Density-matrix bounds for ClCO⁺ as the C–O bond stretches, (8e, 8o)

The model geometry is linear, with these bond lengths in Å: C–O 1.12; C–Cl 1.56. From there C–O is set to r = 1, 1.12, 1.3, 1.6, 1.9, 2.2 and 2.8 Å, the pieces moving rigidly. At each point H is the Coulomb Hamiltonian of 8 electrons in the 8 natural orbitals of a ¹A₁ CASSCF/cc-pVDZ solution, with 11 inner orbitals (7 a₁, 2 b₁, 2 b₂) kept full. This finite model is defined by its integrals in double precision, and its lower bounds say nothing about the continuum.

Orbitals at 1.12 Å (C2v labels; main atomic weights):
1 (a₁): σ(C–Cl); Cl 3p 49%, C 2s 30%
2 (a₁): σ(C–O); O 2p 64%, C 2p 22%
3 (b₁), 4 (b₂): π(C–O); O 2p 69%, C 2p 29%
5 (b₁), 6 (b₂): π*(C–O, C–Cl); C 2p 59%, O 2p 28%
7 (a₁): σ*(C–O, C–Cl); C 2s 48%, O 2p 16%
8 (a₁): σ*(C–O, C–Cl); C 2p 37%, Cl 3p 31%, non-valence 11%

E(r) is H's lowest singlet eigenvalue, in millihartree (mEh) from −571.889 hartree. The correlation energy will mean its depth below the restricted Hartree–Fock solution of H that is reached from Φ, the closed-shell determinant of these orbitals with most weight in that state. How do the lower bounds hold up along this path, and do MP2 or coupled cluster fall below them?

Energy bounds are rounded outwards (lower ones down, upper ones up), and MP2, CCSD and CCSD(T) energies towards E. The bounds' gaps, and the percentages that follow, come from the printed numbers.

⟨H⟩ is linear in the one- and two-electron density matrices (the moments), so its minimum under conditions that every state obeys is a lower bound, here certified in interval arithmetic. The minimizing moments are called the optimum. With annihilators a, occupations n = a†a and their total N, ⟨B†B⟩ ≥ 0 for any linear combination B of monomials aa (D), a†a† (Q) or a†a (G). For aaa (T1) or a†aa (T2), the three-electron terms cancel in ⟨B†B + BB†⟩ ≥ 0. The moments are spin-invariant, and obey the sum rules ⟨X(N − 8)⟩ = ⟨XS_z⟩ = 0 for X = 1 or a†a.

Full CI gives the trial state Ψ (¹A₁), which is numerically exact, so the gaps below are the lower bounds' own slack.
r | natural occupations | weight of Φ | correlation energy | E ≤
1 Å | 1.99 1.98 1.96 1.96 0.04 0.04 0.02 0.01 | 0.95 | 133 | −102.882
1.12 Å | 1.98 1.98 1.95 1.95 0.05 0.05 0.02 0.01 | 0.93 | 154 | −155.125
1.3 Å | 1.98 1.96 1.93 1.93 0.07 0.07 0.04 0.01 | 0.90 | 187 | −107.764
1.6 Å | 1.98 1.91 1.88 1.88 0.12 0.12 0.10 0.02 | 0.84 | 218 | 39.03
1.9 Å | 1.98 1.82 1.82 1.82 0.19 0.17 0.17 0.02 | 0.75 | 176 | 151.84
2.2 Å | 1.98 1.73 1.73 1.68 0.38 0.24 0.24 0.02 | 0.60 | 111 | 215.20
2.8 Å | 2.00 1.99 1.90 1.00 1.00 0.05 0.05 0.02 | 0.47 | 92.9 | 225.463

Lower bounds, with each gap as a share of the correlation energy:
r | DQ | DQG | DQG+T1 | DQG+T1+T2
1 Å | −754 (490%) | −113.06 (7.7%) | −106.53 (2.7%) | −103.392 (0.38%)
1.12 Å | −971 (530%) | −167.47 (8.0%) | −160.13 (3.3%) | −155.947 (0.53%)
1.3 Å | −1203 (586%) | −124.84 (9.1%) | −115.77 (4.3%) | −109.330 (0.84%)
1.6 Å | −1615 (759%) | 11.7 (13%) | 23.37 (7.2%) | 34.93 (1.9%)
1.9 Å | −1931 (1183%) | 113.8 (22%) | 126.4 (14%) | 141.85 (5.7%)
2.2 Å | −2124 (2107%) | 171.0 (40%) | 183.5 (29%) | 199.88 (14%)
2.8 Å | −1731 (2106%) | 221.13 (4.7%) | 224.384 (1.2%) | 225.447 (0.017%)
mean seconds | 0.1 | 0.2 | 0.5 | 2.6

Next is the DQG optimum, uncertified. An eigenvalue is the least value of a condition's mean square over B with coefficients of norm 1 (– if above −10⁻⁵). At 2.2 Å and 2.8 Å another singlet is so close that the optimum may resemble a mixture of states.
r | DQG gap | largest difference from Ψ's occupations | T1 eigenvalue | T2 eigenvalue | gap closed by T1
1 Å | 10.178 | 0.0045 | −0.0048 | −0.0064 | 64%
1.12 Å | 12.345 | 0.0064 | −0.0063 | −0.0082 | 59%
1.3 Å | 17.076 | 0.011 | −0.0094 | −0.011 | 53%
1.6 Å | 27.33 | 0.024 | −0.014 | −0.020 | 43%
1.9 Å | 38.04 | 0.049 | −0.022 | −0.038 | 33%
2.2 Å | 44.2 | 0.079 | −0.052 | −0.073 | 28%
2.8 Å | 4.333 | 0.025 | −0.0092 | −0.024 | 75%

At 1.12 Å, Ψ has the leading weights |22220000⟩ 0.932, |22111100⟩ 0.016, |22022000⟩ 0.011 (digits are occupations of that point's natural orbitals, in order). The DQG optimum violates T1, for example on orbitals 1 [σ(C–Cl)], 5 [π*(C–O, C–Cl)] and 7, 8 [σ*(C–O, C–Cl)]. Take B₁ = a₇↑a₅↑a₁↓ and B₂ = a₈↑a₅↑a₁↓ (braces are anticommutators).
rounded mean of | Ψ | DQG
{B₁†, B₁} = n₁↓n₅↑n₇↑ + (1−n₁↓)(1−n₅↑)(1−n₇↑) = 1 − n₁↓ − n₅↑ − n₇↑ + n₁↓n₅↑ + n₁↓n₇↑ + n₅↑n₇↑ | 0.0062 | 0.0033
{B₂†, B₂} = n₁↓n₅↑n₈↑ + (1−n₁↓)(1−n₅↑)(1−n₈↑) | 0.0034 | −0.0005
{B₁†, B₂} = [n₁↓n₅↑ − (1−n₁↓)(1−n₅↑)]a†₇↑a₈↑ = −(1 − n₁↓ − n₅↑)a†₇↑a₈↑ | −0.0036 | −0.0029
The last column's −0.0005 for B₂ is already impossible, and the cross term makes it worse. For B = B₁ + B₂, ⟨B†B + BB†⟩ = 0.0033 − 0.0005 − 2×0.0029 = −0.0030, against 0.0024 in Ψ. Alone, this 2×2 block gives E ≥ −167.38, closing 0.7% of the gap.

That optimum also violates T2, for example on orbitals 1 [σ(C–Cl)], 3 [π(C–O)] and 7, 8 [σ*(C–O, C–Cl)]. Take B₁ = a†₃↓a₇↑a₁↑ and B₂ = a†₃↓a₈↑a₁↑.
rounded mean of | Ψ | DQG
{B₁†, B₁} = n₁↑(1−n₃↓)n₇↑ + (1−n₁↑)n₃↓(1−n₇↑) = n₃↓ − n₁↑n₃↓ + n₁↑n₇↑ − n₃↓n₇↑ | 0.0077 | 0.0060
{B₂†, B₂} = n₁↑(1−n₃↓)n₈↑ + (1−n₁↑)n₃↓(1−n₈↑) | 0.0035 | −0.0001
{B₁†, B₂} = [n₁↑(1−n₃↓) − (1−n₁↑)n₃↓]a†₇↑a₈↑ = (n₁↑ − n₃↓)a†₇↑a₈↑ | −0.0041 | −0.0037
The last column's −0.0001 for B₂ is already impossible, and the cross term makes it worse. For B = B₁ + 2B₂, ⟨B†B + BB†⟩ = 0.0060 − 4×0.0001 − 4×0.0037 = −0.0092, against 0.0053 in Ψ. Alone, this 2×2 block gives E ≥ −167.40, closing 0.6% of the gap.

At 2.2 Å, where the DQG gap is largest in mEh, Ψ has the leading weights |22220000⟩ 0.599, |21211100⟩ 0.071, |22111010⟩ 0.071. The DQG optimum violates T1, for example on orbitals 2 [O 2pπ], 4 [σ(C–O)] and 5 [σ*(C–O)]. Take B₁ = a₄↑a₂↓a₂↑ and B₂ = a₅↓a₅↑a₄↑.
rounded mean of | Ψ | DQG
{B₁†, B₁} = n₂↑n₂↓n₄↑ + (1−n₂↑)(1−n₂↓)(1−n₄↑) = 1 − n₂↑ − n₂↓ − n₄↑ + n₂↑n₂↓ + n₂↑n₄↑ + n₂↓n₄↑ | 0.708 | 0.675
{B₂†, B₂} = n₄↑n₅↑n₅↓ + (1−n₄↑)(1−n₅↑)(1−n₅↓) | 0.047 | 0.002
{B₁†, B₂} = [n₄↑ + (1−n₄↑)]a†₂↑a†₂↓a₅↓a₅↑ = a†₂↑a†₂↓a₅↓a₅↑ | −0.108 | −0.105
In the last column the cross term's size exceeds the Cauchy–Schwarz limit √(0.675×0.002) = 0.037. For B = B₁ + 5B₂, ⟨B†B + BB†⟩ = 0.675 + 25×0.002 − 10×0.105 = −0.325, against 0.803 in Ψ. Alone, this 2×2 block gains next to nothing.

That optimum also violates T2, for example on orbitals 2, 3 [O 2pπ], 4 [σ(C–O)], 5 [σ*(C–O)] and 6 [π*(C–O, C–Cl)]. Take B₁ = a†₅↓a₆↑a₃↑ and B₂ = a†₄↓a₃↑a₂↑.
rounded mean of | Ψ | DQG
{B₁†, B₁} = n₃↑(1−n₅↓)n₆↑ + (1−n₃↑)n₅↓(1−n₆↑) = n₅↓ − n₃↑n₅↓ + n₃↑n₆↑ − n₅↓n₆↑ | 0.107 | 0.116
{B₂†, B₂} = n₂↑n₃↑(1−n₄↓) + (1−n₂↑)(1−n₃↑)n₄↓ | 0.058 | 0.013
{B₁†, B₂} = −[n₃↑ + (1−n₃↑)]a†₄↓a†₆↑a₅↓a₂↑ = −a†₄↓a†₆↑a₅↓a₂↑ | −0.028 | −0.052
In the last column the cross term's size exceeds the Cauchy–Schwarz limit √(0.116×0.013) = 0.039. For B = B₁ + 2B₂, ⟨B†B + BB†⟩ = 0.116 + 4×0.013 − 4×0.052 = −0.040, against 0.227 in Ψ. Alone, this 2×2 block gains next to nothing.

At 2.8 Å, Ψ has the leading weights |22220000⟩ 0.472, |22202000⟩ 0.472, |22002200⟩ 0.012. The DQG optimum violates T1, for example on orbitals 3 [σ on C] and 6, 7 [π*(C–Cl)]. Take B₁ = a₇↓a₇↑a₃↑ and B₂ = a₆↓a₆↑a₃↑.
rounded mean of | Ψ | DQG
{B₁†, B₁} = n₃↑n₇↑n₇↓ + (1−n₃↑)(1−n₇↑)(1−n₇↓) = 1 − n₃↑ − n₇↑ − n₇↓ + n₃↑n₇↑ + n₃↑n₇↓ + n₇↑n₇↓ | 0.025 | 0.020
{B₂†, B₂} = n₃↑n₆↑n₆↓ + (1−n₃↑)(1−n₆↑)(1−n₆↓) | 0.025 | 0.020
{B₁†, B₂} = [n₃↑ + (1−n₃↑)]a†₇↑a†₇↓a₆↓a₆↑ = a†₇↑a†₇↓a₆↓a₆↑ | 0.024 | 0.026
In the last column the cross term's size exceeds the Cauchy–Schwarz limit √(0.020×0.020) = 0.020. For B = B₁ − B₂, ⟨B†B + BB†⟩ = 0.020 + 0.020 − 2×0.026 = −0.012, against 0.002 in Ψ. Alone, this 2×2 block, the better of two tried, gives E ≥ 221.65, closing 12% of the gap.

MP2, CCSD (iterated from the CISD amplitudes) and CCSD(T) are floating-point values for the same H, on the restricted Hartree–Fock solution that Φ relaxes to. A value below a lower bound is marked with the first rung that shows it. A ? means that the printed bounds do not decide. Unmarked values lie above E.
r | HOMO–LUMO gap (hartree) | MP2 | CCSD | CCSD(T)
1 Å | 1.15 | −95.7 | −101.56 | −102.13
1.12 Å | 0.99 | −152.1 | −152.6 | −153.85
1.3 Å | 0.80 | −113.2 < DQG+T1+T2 | −101.9 | −105.5
1.6 Å | 0.60 | 67.7 | 54.1 | 39.51
1.9 Å | 0.51 | 259.3 | 166.0 | 145.2 ?
2.2 Å | 0.47 | 295.9 | 217.00 | 211.8 ?
2.8 Å | 0.59 | 282.7 | 225.538 | 225.488
MP2 is below this H's exact energy at 1.3 Å, by at least −109.330 − (−113.2) = 3.87 mEh (2.1% of the correlation energy).

One point's lower bound and another's upper bound enclose E(2.8 Å) − E(1.12 Å), which the trial energies put at 380.588.
conditions | at least | at most | width over that
DQG | 221.13 − (−155.125) = 376.255 | 225.463 − (−167.47) = 392.933 | 4.4%
DQG+T1 | 224.384 − (−155.125) = 379.509 | 225.463 − (−160.13) = 385.593 | 1.6%
DQG+T1+T2 | 225.447 − (−155.125) = 380.572 | 225.463 − (−155.947) = 381.41 | 0.22%
DQG proves that 1.12 Å is the lowest of these points in this orbital space, whereas DQ cannot rule out 1 Å, 1.3 Å, 1.6 Å, 1.9 Å, 2.2 Å or 2.8 Å.